Hydrogen in a spherical cavity with a harmonic potential: local-energy bounds

In atomic units, H = −½∇² − 1/r + 0.00125r² acts in the 3D continuum region r < 6, with ψ = 0 at r = 6. Bound E, the lowest level with ℓ = 0, from both sides. Levels are counted within that sector.

Bounds, including intermediate ones, are rounded outwards (lower ones down, upper ones up). Gaps and shortfalls come from the printed numbers.

The term 0.00125r² is at least 0. Removing the wall at r = 6 lowers every level, to the Coulomb level n = 1, so E ≥ −1²/(2·1²) = −0.5000. The tangent 1/r ≤ (1/8)/r² + 2 turns the empty cavity's Bessel order 1/2 into 0. That function's first positive zero exceeds 2.404, so E ≥ 2.404²/72 − 2 ≥ −1.920.

Put r = 6x and write the radial function as f(x). On 0 < x < 1,
  Hf = [−25x f″ − 50f′ − (300 − 81x³)f]/(1800x).
The boundary condition is f(1) = 0. If f > 0 inside, E lies between the extremes of the local energy e = Hf/f (Barta). For e to stay finite, f needs f′(0) = −6f(0) (the cusp) and f″(1) = −2f′(1).

For f = a₀ + a₁x + a₂x² + a₃x³ that means 6a₀ + a₁ = 0, a₀ + a₁ + a₂ + a₃ = 0 and a₁ + 3a₂ + 6a₃ = 0, so f = 1 − 6x + 8x² − 3x³ = (1 − x)(1 − 5x + 3x²). It has a zero between 0 and 1/2, since f(1/2) = −3/8, and gives no bound.

Degree 7 allows:
  f = (1 − x)(42 − 210x + 504x² − 704x³ + 583x⁴ − 265x⁵ + 51x⁶) = 42 − 252x + 714x² − 1208x³ + 1287x⁴ − 848x⁵ + 316x⁶ − 51x⁷,
  f′ = −252 + 1428x − 3624x² + 5148x³ − 4240x⁴ + 1896x⁵ − 357x⁶,
  f″ = 1428 − 7248x + 15444x² − 16960x³ + 9480x⁴ − 2142x⁵,
  1800x·Hf = −31500x + 148200x² − 277698x³ + 229488x⁴ − 19566x⁵ − 121248x⁶ + 119547x⁷ − 68688x⁸ + 25596x⁹ − 4131x¹⁰,
  e = (−10500 + 38900x − 53666x² + 22830x³ + 16308x⁴ − 24108x⁵ + 15741x⁶ − 7155x⁷ + 1377x⁸)/(25200 − 126000x + 302400x² − 422400x³ + 349800x⁴ − 159000x⁵ + 30600x⁶).
Expand both polynomials in x^j(1 − x)^(8 − j):
j | numerator | denominator | ratio
0 | −10500 | 25200 | −0.417
1 | −45100 | 75600 | −0.597
2 | −75366 | 126000 | −0.598
3 | −70266 | 157200 | −0.447
4 | −48032 | 127800 | −0.376
5 | −30396 | 65400 | −0.465
6 | −12525 | 24000 | −0.522
7 | −2311 | 5400 | −0.428
8 | −273 | 600 | −0.455
The denominators are positive, so f has no other zero and e is a weighted mean of the ratios. Rows 2 and 4, rounded outwards, prove −0.599 ≤ E ≤ −0.375. Subdivision sharpens that to −0.522 ≤ E ≤ −0.416, with e least near x = 0.31.

Degree 9 does better:
  f = (1 − x)(89 − 445x + 1142x² − 1934x³ + 2321x⁴ − 1966x⁵ + 1116x⁶ − 379x⁷ + 58x⁸) = 89 − 534x + 1587x² − 3076x³ + 4255x⁴ − 4287x⁵ + 3082x⁶ − 1495x⁷ + 437x⁸ − 58x⁹,
  f′ = −534 + 3174x − 9228x² + 17020x³ − 21435x⁴ + 18492x⁵ − 10465x⁶ + 3496x⁷ − 522x⁸,
  f″ = 3174 − 18456x + 51060x² − 85740x³ + 92460x⁴ − 62790x⁵ + 24472x⁶ − 4176x⁷,
  1800x·Hf = −77850x + 446700x² − 1197491x³ + 1895496x⁴ − 1821453x⁵ + 919244x⁶ + 6555x⁷ − 347847x⁸ + 267042x⁹ − 121095x¹⁰ + 35397x¹¹ − 4698x¹²,
  e = (−77850 + 368850x − 828641x² + 1066855x³ − 754598x⁴ + 164646x⁵ + 171201x⁶ − 176646x⁷ + 90396x⁸ − 30699x⁹ + 4698x¹⁰)/(160200 − 801000x + 2055600x² − 3481200x³ + 4177800x⁴ − 3538800x⁵ + 2008800x⁶ − 682200x⁷ + 104400x⁸).
Expand both polynomials in x^j(1 − x)^(10 − j):
j | numerator | denominator | ratio
0 | −77850 | 160200 | −0.4860
1 | −409650 | 801000 | −0.5114
2 | −1012241 | 2055600 | −0.4924
3 | −1625673 | 3351600 | −0.4850
4 | −1853661 | 3724200 | −0.4977
5 | −1505983 | 2980800 | −0.5052
6 | −862884 | 1747800 | −0.4937
7 | −359913 | 732600 | −0.4913
8 | −107489 | 214200 | −0.5018
9 | −19392 | 39600 | −0.4897
10 | −1788 | 3600 | −0.4967
Rows 1 and 3, rounded outwards, prove −0.5115 ≤ E ≤ −0.4850. Subdivision sharpens that to −0.4969 ≤ E ≤ −0.4859, with e least near x = 0.20.

The next level in the sector is Δ ≈ 0.524 higher. Polynomials fitted to flatten e about a numerical solution's energy, checked exactly, give:
degree | lower | upper | gap/Δ | seconds
5 | −0.78 | 0.04 | 1.6 | 0.008
7 | −0.517 | −0.459 | 0.11 | 0.01
9 | −0.4968 | −0.4945 | 0.0044 | 0.01
11 | −0.495732 | −0.495669 | 1.2e-4 | 0.02
14 | −0.49570039 | −0.49570024 | 2.9e-7 | 0.03

At E ≈ −0.4957 the eigenfunction's series begins 1 − 6x + 17.9x² − 35.8x³ + 53.7x⁴ − 64.7x⁵, and f/89 begins 1 − 6x + 17.8x² − 34.6x³ + 47.8x⁴ − 48.2x⁵. The printed f of degree 9 has ⟨r⟩ ≈ 1.468, against 1.469 for the eigenfunction (both uncertified). Its bounds are 0.021 Δ apart, while its mean energy is only 8.8e-7 Δ above E (from unrounded values). The comparison bounds fall short of the best upper bound by 0.0082 Δ (free atom) and 2.7 Δ (inverse-square tangent).

The sector's lowest level of H + g/r is concave in g, with slope ⟨1/r⟩. Local-energy bounds put it above −0.3993 at g = 0.1, above −0.6017 at g = −0.1 and below −0.4957 at g = 0. The two chords give 0.964 ≤ ⟨1/r⟩ ≤ 1.060.